Electron capture from He⁺ (n = 3) into N⁶⁺ (n = 8)

An electron in ℝ³ has H = −½Δ − 7/r_A − 2/r_B in atomic units, with A and B fixed R apart. In ξ = (r_A+r_B)/R and η = (r_B−r_A)/R, the level 9lπ of NHe⁸⁺ has axial angular momentum m = 1, no node in ξ and 7 nodes in η, and 10mπ has one more in η (the names are those of the united atom). How close do their energies E come for 23 ≤ R ≤ 35?

Bounds are rounded outwards (lower ones down, upper ones up). Percentages and the tables' bounds on the gap come from the printed numbers.

A's n = 8 parabolic state with n₁ = 0, n₂ = 6 has E ≈ −49/128 − 2/R − 144/(7R²) − 9792/(49R³), and B's n = 3 state with n₂ = 1 has E ≈ −2/9 − 7/R − 63/(4R²) + 63/(4R³). To order 1/R these uncertified curves meet at 5/(185/1152) = 31.1, and with all their terms at 28.4. Their combinations have 6 + 1 = 7 or 8 nodes in η.

With E = −2p²/R², 2r_Ar_B(H−E) is the sum of X = −∂(ξ²−1)∂ + 1/(ξ²−1) + p²(ξ²−1) − 9Rξ on ξ > 1 and Y = −∂(1−η²)∂ + 1/(1−η²) + p²(1−η²) − 5Rη on |η| < 1. Both levels use X's lowest eigenvalue α, with Y's eighth or ninth β. Those never coincide, so 9lπ and 10mπ can't cross. As α + β grows with p and vanishes at a level, the level is above a trial energy exactly when α + β > 0 there. On Laguerre and Legendre series, X and Y are diagonal plus a sum of squares. Dropping the squares beyond a cut gives exact floors under α and β, and zeroing the coefficients beyond it gives ceilings.
At R = 29.3 and p = 14.45, 9lπ has α ≤ −224.7 and β ≤ 222.7, so α + β ≤ −2, and 10mπ has α ≥ −225 and β ≥ 226, so α + β ≥ 1. In Y, 208.8(1−η²) − 146.5η crests at η = −0.35 with the value 234.5, 11.8 above 9lπ's β ≈ 222.7, so the electron has to tunnel from B to A.

At 29.3, cuts at N Laguerre and L Legendre terms give:
N | L | 9lπ | 10mπ | apart by at least | time
2 | 14 | [−0.938, −0.483] | [−0.746, −0.439] | overlap | 9 ms
2 | 16 | [−0.744, −0.484] | [−0.609, −0.461] | overlap | 10 ms
3 | 18 | [−0.509, −0.487] | [−0.485, −0.477] | 0.002 | 10 ms
3 | 20 | [−0.4981, −0.4905] | [−0.4836, −0.4812] | 0.0069 | 10 ms
3 | 23 | [−0.49191, −0.49162] | [−0.48208, −0.48175] | 0.00954 | 10 ms
4 | 26 | [−0.49166, −0.49165] | [−0.48179, −0.48178] | 0.00986 | 10 ms

From 23 to 35 the two trade places. The last column has each one's probability (uncertified) of being on B's side of the crest in Y's potential.
R | 9lπ | 10mπ | gap ≤ | on B
23 | [−0.570, −0.569] | [−0.522, −0.521] | 0.049 | 0.68, 0.32
25 | [−0.541, −0.540] | [−0.511, −0.510] | 0.031 | 0.67, 0.33
28 | [−0.504, −0.503] | [−0.492, −0.491] | 0.013 | 0.47, 0.51
29.3 | [−0.491652, −0.491651] | [−0.481782, −0.481781] | 0.00988 | 0.22, 0.76
31 | [−0.481, −0.480] | [−0.468, −0.467] | 0.014 | 0.03, 0.95
35 | [−0.465, −0.464] | [−0.438, −0.437] | 0.028 | <0.01, 0.99

A table says nothing between its rows, but the product RE falls as R grows, by the virial theorem. So on a stretch [x, y] the gap is at least (y × 10mπ's floor at y − x × 9lπ's ceiling at x)/y. For instance,
on [33.3, 35], (33.3×0.47 − 35×0.438)/35 ≥ 0.00917;
on [32.1, 33.3], (32.1×0.475 − 33.3×0.45)/33.3 ≥ 0.00788;
on [31.19, 32.1], (31.19×0.479 − 32.1×0.459)/32.1 ≥ 0.00642;
on [29.54, 29.99], (29.54×0.4898 − 29.99×0.4762)/29.99 ≥ 0.00625;
on [29.11, 29.54], (29.11×0.4931 − 29.54×0.4799)/29.54 ≥ 0.00602;
on [28.66, 29.11], (28.66×0.4971 − 29.11×0.4833)/29.11 ≥ 0.00611;
on [24.5, 26.3], (24.5×0.547 − 26.3×0.503)/26.3 ≥ 0.00656;
on [23, 24.5], (23×0.569 − 24.5×0.514)/24.5 ≥ 0.0201.
13 stretches prove a gap of at least 0.00500, 33 stretches (0.7 s) prove 0.00900, and 73 stretches (1.4 s) prove 0.00970. So the least gap is in [0.00970, 0.00988], which fixes it to 1.9%; its top end is 4.4% of He⁺'s n = 3 binding energy.

The slopes of the two series differ by 5/R² − 9.64/R³ − 647/R⁴ = 0.00456 at R = 29.3. With that, Landau–Zener theory (no bound) gives even odds of capture in one passage at the radial speed π(0.00988)²/(2 ln 2 × 0.00456) = 0.049.